O(3) quantum rotors on the triangular lattice

Each site of the infinite triangular lattice has a unit vector n with 3 components, whose squared angular momentum L² has levels l(l + 1). A site has 6 neighbours.
H = ½ Σ L_i² − ½ Σ_⟨ij⟩ n_i·n_j.
Bound the ground-state energy per site, e.

Bounds are rounded outwards (lower ones down, upper ones up). Gaps come from the printed bounds.

Write the coupling as −(3/2)n·γn, where the matrix γ has 1/6 on bonds. Then −1 ≤ γ ≤ 1, and dropping L² gives e ≥ −3/2. Next give each bond the share |γ_ij| of its ends' kinetic energy. Its ground state is rotation invariant, and there it is |γ_ij| times the pendulum L² − 3 cos θ, with cos θ = n_i·n_j, which is tridiagonal on the zonal harmonics C_l, since cos θ C_l = ((l + 1)C_(l+1) + l C_(l−1))/(2l + 1). Its off-diagonal entries are negative, so putting any positive numbers in place of the C_l bounds it by the least ratio of a row's value to its C_l. Successive ratios C_l/C_(l−1) = 0.365, 0.175, 0.113, 1, 1, … give at least −1.095. The shares add up to ½ per site, so e ≥ −0.548.

Completing a square gives L_i² ≥ div F_i − F_i² for any tangent field F_i. For a matrix B = b(γ), let F_i be the part of (Bn)_i tangent to the sphere, and s = n_i·(Bn)_i. Then L_i² ≥ 2(B_ii − s) + s² − (Bn)_i², and s² − 2s ≥ −1. What is left of H is a quadratic form in unit vectors, which its extreme eigenvalue bounds, so
e ≥ tr b − 1/2 − ½ max(b² + 3γ),
with the trace taken per site and the maximum over −1 ≤ γ ≤ 1. Closed walks give tr γ² = 6/6² = 1/6, tr γ³ = 12/6³ = 1/18, tr γ⁴ = 90/6⁴, tr γ⁵ = 360/6⁵ and tr γ⁶ = 2040/6⁶, while tr γ = 0.
b = 1.574 − 0.953γ has tr b = 1.574 and b² + 3γ = 2.477476 − 0.000044γ + 0.908209γ² ≤ 3.3858, so e ≥ −0.619.
b = 1.742 − 0.967γ − 0.514γ² has tr b ≈ 1.65633 and b² + 3γ = 3.034564 − 0.369028γ − 0.855687γ² + 0.994076γ³ + 0.264196γ⁴ ≤ 3.0682, so e ≥ −0.378.
b = 1.744 − 0.885γ − 0.409γ² − 0.238γ³ has tr b ≈ 1.66261 and b² + 3γ = 3.041536 − 0.08688γ − 0.643367γ² − 0.106214γ³ + 0.588541γ⁴ + 0.194684γ⁵ + 0.056644γ⁶ ≤ 3.045, so e ≥ −0.360.
The spherical model's b = √(3 − 3γ) has tr b ≥ 1.6761 by Gauss quadrature, so e ≥ −0.324, which is the spin-wave energy less 1/2.

From above, independent rotors with |ψ|² = exp(κ cos θ) have ⟨cos θ⟩ = m(κ) = coth κ − 1/κ and energy ¼κm − (3/2)m². At κ = 2.6, m = 0.6265 and e ≤ −0.181. The bound from a Jastrow state, |ψ|² = exp(−0.74 × potential energy), is only −0.090.

The table collects the lower bounds, by the degree of b. Gaps to −0.181 are relative to the best trial state's |e|, 0.181.
method | e ≥ | gap | seconds
single bonds | −0.548 | 203% | –
degree 1 | −0.619 | 242% | 0.008
degree 2 | −0.378 | 109% | 0.01
degree 3 | −0.360 | 99% | 0.02
degree 5 | −0.335 | 85% | 0.02
degree 8 | −0.327 | 81% | 0.06
square root | −0.324 | 79% | 0.1
So −0.324 ≤ e ≤ −0.181. Second-order perturbation theory gives −(3 × 1/4)/6 ≈ −0.125, above a trial state. Spin waves give −3/2 + 1.676 ≈ 0.18, above a trial state.

With the coupling scaled, and the better lower bound's gap relative to the size of the upper bound:
factor | e ≥ (bonds) | e ≥ (square root) | e ≤ | state | gap
1/8 | −0.01163 | −0.00313 | −0.00193 | Jastrow | 62%
1/4 | −0.0455 | −0.0135 | −0.0075 | Jastrow | 80%
1/2 | −0.1681 | −0.0648 | −0.0277 | Jastrow | 134%
2 | −1.531 | −1.130 | −0.943 | product | 20%
4 | −3.813 | −3.148 | −2.921 | product | 7.8%
16 | −19.37 | −17.80 | −17.44 | product | 2.1%